Handy–Bessis bounds for the potential −1/r + r − 0.1r³ + 0.5r⁴ (two dimensions, ℓ = 0)

A particle in two dimensions has H = p² + V(r), with V = −1/r + r − 0.1r³ + 0.5r⁴ and ħ = 2m = 1. Its angular momentum is ℓ = 0. Bound the lowest level of this sector, E₀.

Bounds, including derived ones, are rounded outwards (lower ones down, upper ones up). Widths come from the printed numbers.

The reduced radial function u obeys −u″ + Uu = Eu, with U = −0.25r⁻² − r⁻¹ + r − 0.1r³ + 0.5r⁴, and vanishes at the origin like √r. The lowest state has no node, so μₜ = ∫rᵗ Gu dr, with G = √r, are the moments of a positive measure. For a test function Gh, (H − E)Gh = GR with
  R = −h″ − r⁻¹h′ + (0.5r⁴ − 0.1r³ + r − r⁻¹ − E)h.
At E = E₀, ∫GRu dr = 0. Taking h = rᵗ gives
  0.5μₜ₊₄ − 0.1μₜ₊₃ + μₜ₊₁ − Eμₜ − μₜ₋₁ − t²μₜ₋₂ = 0
With μ₀ = 1, in terms of E, μ₁, μ₋₁, μ₂ and μ₃,
  μ₄ = 2E − 2μ₁ + 2μ₋₁ + 0.2μ₃
  μ₅ = 2 + 0.4E − 0.4μ₁ + 2Eμ₁ + 2.4μ₋₁ − 2μ₂ + 0.04μ₃
  μ₆ = 8.4 + 0.08E + 1.92μ₁ + 0.4Eμ₁ + 0.48μ₋₁ − 0.4μ₂ + 2Eμ₂ − 1.992μ₃
  μ₇ = (1050 − 2490E + 13990μ₁ + 50Eμ₁ − 2440μ₋₁ + 1200μ₂ + 250Eμ₂ − 499μ₃ + 1250Eμ₃)/625

Their Hankel matrix must be positive, also when weighted by r⁻¹. For instance,
  μ₂μ₄ − μ₃² = 2Eμ₂ − 2μ₁μ₂ + 0.2μ₂μ₃ + 2μ₂μ₋₁ − μ₃² ≥ 0
  μ₃μ₅ − μ₄² = −4E² + 8Eμ₁ + 2μ₃ − 0.4Eμ₃ − 8Eμ₋₁ − 4μ₁² + 0.4μ₁μ₃ + 2Eμ₁μ₃ + 8μ₁μ₋₁ − 2μ₂μ₃ + 1.6μ₃μ₋₁ − 4μ₋₁² ≥ 0
Where that fails, some h has R > 0, which the integral above forbids at E₀. At E = −0.5,
  h = r² − 3.4r + 3.38
  h′ = 2r − 3.4
  h″ = 2
  R = 0.5r⁶ − 1.8r⁵ + 2.03r⁴ + 0.662r³ − 2.9r² + 0.68r + 1.09 + 0.02r⁻¹
R is positive for r > 0, with minimum 0.064 at r ≈ 1.35. As h > 0 too, the local energy E + R/h exceeds E, and E₀ > −0.5 (Barta).
At E = 0,
  h = r⁴ − 40r³ + 600r² − 1900r + 1840
  h′ = 4r³ − 120r² + 1200r − 1900
  h″ = 12r² − 240r + 1200
  R = 0.5r⁸ − 20.1r⁷ + 304r⁶ − 1009r⁵ + 1070r⁴ + 415r³ − 1876r² + 1600r − 500 + 60r⁻¹
R is positive for r > 0, with minimum 6.0 at r ≈ 1.53. Also h > 0, so E₀ > 0.
At E = 0.19,
  h = r⁴ − 2.7r³ − 13r² + 56.9r − 57.1
  h′ = 4r³ − 8.1r² − 26r + 56.9
  h″ = 12r² − 16.2r − 26
  R = 0.5r⁸ − 1.45r⁷ − 6.23r⁶ + 30.75r⁵ − 37.13r⁴ − 7.777r³ + 46.07r² − 30.611r + 5.949 + 0.2r⁻¹
R is positive for r > 0, with minimum 0.074 at r ≈ 0.576. Here h changes sign at r ≈ 2.25. Kept only where h < 0, so that hR < 0, the test function is a trial state of energy below E, so E₀ < 0.19.
The table has the best bounds found as more moments are used, each with an exactly checked h. Diagonalization guides the search for E. The interval's width is relative to the first excitation energy in this sector, E₁ − E₀ ≈ 6.43.

moments up to | matrix size | E₀ | width | seconds
r⁴ | 3 | none | — | 0.02
r⁶ | 4 | ≥ −0.33 | — | 0.04
r⁸ | 5 | [0.03, 0.182] | 0.024 | 0.05
r¹⁰ | 6 | [0.139, 0.178] | 0.0061 | 0.06
r¹² | 7 | [0.1534, 0.1611] | 0.0012 | 0.06
r¹⁴ | 8 | [0.15796, 0.1595] | 2.4×10⁻⁴ | 0.08
r¹⁶ | 9 | [0.15807, 0.15830] | 3.6×10⁻⁵ | 0.1
r²⁰ | 11 | [0.158234, 0.1582415] | 1.2×10⁻⁶ | 0.2
r²⁴ | 13 | [0.15823988, 0.15824011] | 3.6×10⁻⁸ | 0.2

With moments up to r⁸: without the matrix weighted by r⁻¹, only E₀ ≥ −0.5 is found. Any positive factor may multiply both the measure and the test function, which changes the recursion. With moments up to r⁸, and factors scaled to the diagonalized state's size:

factor | E₀ | width
exp(−0.7r) | [0.122, 0.31] | 0.029
exp(−2r) | [−0.02, 0.24] | 0.040
exp(−4r) | [0.08, 0.9] | 0.13
exp(−0.4r²) | [0.138, 0.33] | 0.030
exp(−r²) | [0.07, 0.33] | 0.040
exp(−3r²) | [−511.1, 1.9] | 80

None of these factors narrows the interval.

Perturbation theory about the Coulomb potential −2/r, whose lowest state is √r exp(−2r), multiplies that state by 1 + h₁ + h₂ + …, with
  h₁ = (1280r − 223r² − 56r³ − 42r⁴ − 32r⁵)/1280
  h₂ = (735989499r² − 239636712r³ + 3438414r⁴ + 2098656r⁵ + 494592r⁶ + 20533248r⁷ + 6203232r⁸ + 2071552r⁹ + 516096r¹⁰)/1651507200
Its partial sums, of the terms as rounded, compare with the best bounds on E₀ as follows.

order | energy term | sum | (sum − nearer bound)/(E₁ − E₀)
0 and 1 | 223/320 ≈ 0.697 | 0.697 | 0.084
2 | ≈ −0.783 | −0.086 | −0.038
3 | ≈ 2.802 | 2.716 | 0.40
4 | ≈ −119.320 | −116.604 | −18

Let E* be the lowest level for ℓ = 1. With test functions r^(3/2) h,
  R = −h″ − 3r⁻¹h′ + (0.5r⁴ − 0.1r³ + r − r⁻¹ − E)h
  0.5μₜ₊₄ − 0.1μₜ₊₃ + μₜ₊₁ − Eμₜ − μₜ₋₁ − t(t + 2)μₜ₋₂ = 0
  μ₄ = 2E − 2μ₁ + 2μ₋₁ + 0.2μ₃
  μ₅ = 2 + 0.4E − 0.4μ₁ + 2Eμ₁ + 6.4μ₋₁ − 2μ₂ + 0.04μ₃
  μ₆ = 16.4 + 0.08E + 1.92μ₁ + 0.4Eμ₁ + 1.28μ₋₁ − 0.4μ₂ + 2Eμ₂ − 1.992μ₃
At E = 4.07,
  h = r⁶ − 8r⁵ + 20r⁴ − 8r³ − 17.6r² − 35.25r + 80.13
  h′ = 6r⁵ − 40r⁴ + 80r³ − 24r² − 35.2r − 35.25
  h″ = 30r⁴ − 160r³ + 240r² − 48r − 35.2
  R = 0.5r¹⁰ − 4.1r⁹ + 10.8r⁸ − 5r⁷ − 20.07r⁶ + 35.695r⁵ − 85.81r⁴ + 266.947r³ − 435.618r² + 361.1975r − 150.0791 + 25.62r⁻¹
R is positive for r > 0, with minimum 0.067 at r ≈ 1.06. Also h > 0, so E* > 4.07.
At E = 4.5,
  h = r⁴ − 6r³ + 10r² + 1.6r − 11.3
  h′ = 4r³ − 18r² + 20r + 1.6
  h″ = 12r² − 36r + 20
  R = 0.5r⁸ − 3.1r⁷ + 5.6r⁶ + 0.8r⁵ − 16.31r⁴ + 37.13r³ − 61.4r² + 61.5r − 30.75 + 6.5r⁻¹
R is positive for r > 0, with minimum 0.037 at r ≈ 1.36. Here h changes sign at r ≈ 2.07, so E* < 4.5.
Moments up to r²⁴ put E* in [4.1269309, 4.1269322], and E* − E₀ in [3.96869079, 3.96869232].